One qubit and three modes with transverse and longitudinal coupling

With Pauli matrices X, Y, Z and untruncated oscillators a, b and c, in units of a's quantum,
H = a†a + 2b†b + c†c + 0.8X(a + a†) + 0.5X(b + b†) + 0.4Z(c + c†).
Bound the ground energy E from below, by sums of squares and by constraints on the ground state's moments.

Bounds are rounded outwards (lower ones down, upper ones up). Gaps and percentages come from the printed numbers, unless stated otherwise.

H is real and commutes with X(−1)^(c†c) and Z(−1)^(a†a + b†b). A Ritz state with up to 10 quanta gives E ≤ −0.8196543, which is S ≈ 0.820 below the uncoupled level at 0. Dropping the squares A†A with A = 0.8X + a, 2A†A with A = 0.25X + b and A†A with A = 0.4Z + c leaves −0.925, so E ≥ −0.9250, a gap of 0.13 S.

Any other squares A†A may be dropped too, if what remains acts on the qubit alone. Letting A combine a, a†, b, b†, c, c† and qubit operators of the same symmetry gives no real gain. Further terms in A, the best pair first, with the runners-up in brackets:
iYc and iYc†: −0.8333, 87% closed (in their place, the pair with iYa would reach about −0.8387 and that with iYb −0.9051).

Pruned and rounded, such a certificate is H = R + Σ Qᵢⱼvᵢ†vⱼ, with Q positive semidefinite and given by its lower triangle:
v = (X, a, a†, b, b†, iYc, iYc†),
Q = [0.796; 0.763, 0.982; 0.037, 0, 0.018; 0.482, −0.007, −0.002, 1.996; 0.018, 0.002, 0.007, 0, 0.004; −0.286, 0, −0.129, 0, −0.055, 0.981; −0.114, −0.129, 0, −0.055, 0, 0, 0.019].
Expanding reproduces H's terms with oscillators, here up to adjoints:
Xa: 0.763 + 0.037 = 0.8
Xb: 0.482 + 0.018 = 0.5
Zc: 0.286 + 0.114 = 0.4
a†a: 0.982 + 0.018 = 1
b†b: 1.996 + 0.004 = 2
c†c: 0.981 + 0.019 = 1
ab: 0.002 − 0.002 = 0
b†a: −0.007 + 0.007 = 0
iYac: 0.129 − 0.129 = 0
iYbc: 0.055 − 0.055 = 0
What remains is R = −0.837, so E ≥ −0.837. This short version closes 84% of the first gap.

Allowing every A that is linear in the oscillators is the same as minimizing ⟨H⟩ over moments of degree 2 with all ⟨A†A⟩ ≥ 0, and gives −0.8333. An eigenstate also has ⟨[H, O]⟩ = 0, which that optimum violates. For example, with shares from unrounded bounds:
[H, Xa] = −0.8 − Xa + 0.8i(Yac + Yc†a) has the mean 0.057. Imposed alone, it closes 16% of what is left.
[H, Xb] = −0.5 − 2Xb + 0.8i(Ybc + Yc†b) has the mean 0.025. Imposed alone, it closes 1.8% of what is left.
[H, Zc] = −0.4 − Zc − 1.6i(Yac + Ya†c) − i(Ybc + Yb†c) has the mean 0.013. Imposed alone, it closes under 1% of what is left.
A ground state has ⟨O†[H, O]⟩ ≥ 0 as well, since O cannot lower its energy. The cases that limit the fourth moments are
O = a²: ⟨1.6Xa†²a + 2a†²a²⟩ ≤ 0.
O = ab: ⟨0.5Xa†b†a + 0.8Xa†b†b + 3a†b†ab⟩ ≤ 0.
O = ac: ⟨0.4Za†c†a + 0.8Xa†c†c + 2a†c†ac⟩ ≤ 0.
O = b²: ⟨Xb†²b + 4b†²b²⟩ ≤ 0.
O = bc: ⟨0.4Zb†c†b + 0.5Xb†c†c + 3b†c†bc⟩ ≤ 0.
O = c²: ⟨0.8Zc†²c + 2c†²c²⟩ ≤ 0.

In the table O runs over the products whose commutator fits the degree, and ⟨Oᵢ†[H, Oⱼ]⟩ is a positive matrix.
constraints | moments | lower bound | gap/S | time
degree 2: squares | 15 | −0.8333 | 0.017 | 10 ms
and [H, O] | 15 | −0.8298 | 0.012 | 10 ms
and O†[H, O] | 15 | −0.8298 | 0.012 | 40 ms
degree 4: squares alone | 109 | −0.8333 | 0.017 | 0.1 s
and O†[H, O] for O = a², ab, ac, b², bc, c² | 109 | −0.82041 | 9.2e-4 | 80 ms
and [H, O] | 109 | −0.82002 | 4.5e-4 | 80 ms
and O†[H, O] | 109 | −0.8196606 | 7.7e-6 | 0.1 s
Squares of degree 4 alone gain nothing, as their quartic terms cannot cancel. The solver's residuals are bounded with the ground state's ‖aᵏψ‖ ≤ 0.8ᵏ, ‖bᵏψ‖ ≤ 0.25ᵏ and ‖cᵏψ‖ ≤ 0.4ᵏ, which follow from taking those powers for O. Maximizing ⟨H⟩ under the last row's constraints gives E ≤ −0.819603 with no trial state.

With ⟨H⟩ held below the Ritz bound, the sixth row encloses these moments of the equal mixture of ground states:
moment | first row's optimum (uncertified) | proved
⟨Xa⟩ | −0.754 | [−0.751, −0.745]
⟨Xb⟩ | −0.240 | [−0.2382, −0.2373]
⟨Zc⟩ | −0.178 | [−0.147, −0.142]
⟨a²⟩ | 0.603 | [0.596, 0.601]
⟨a†a⟩ | 0.586 | [0.580, 0.589]
⟨b†b⟩ | 0.058 | [0.0577, 0.0583]
⟨c†c⟩ | 0.053 | [0.028, 0.033]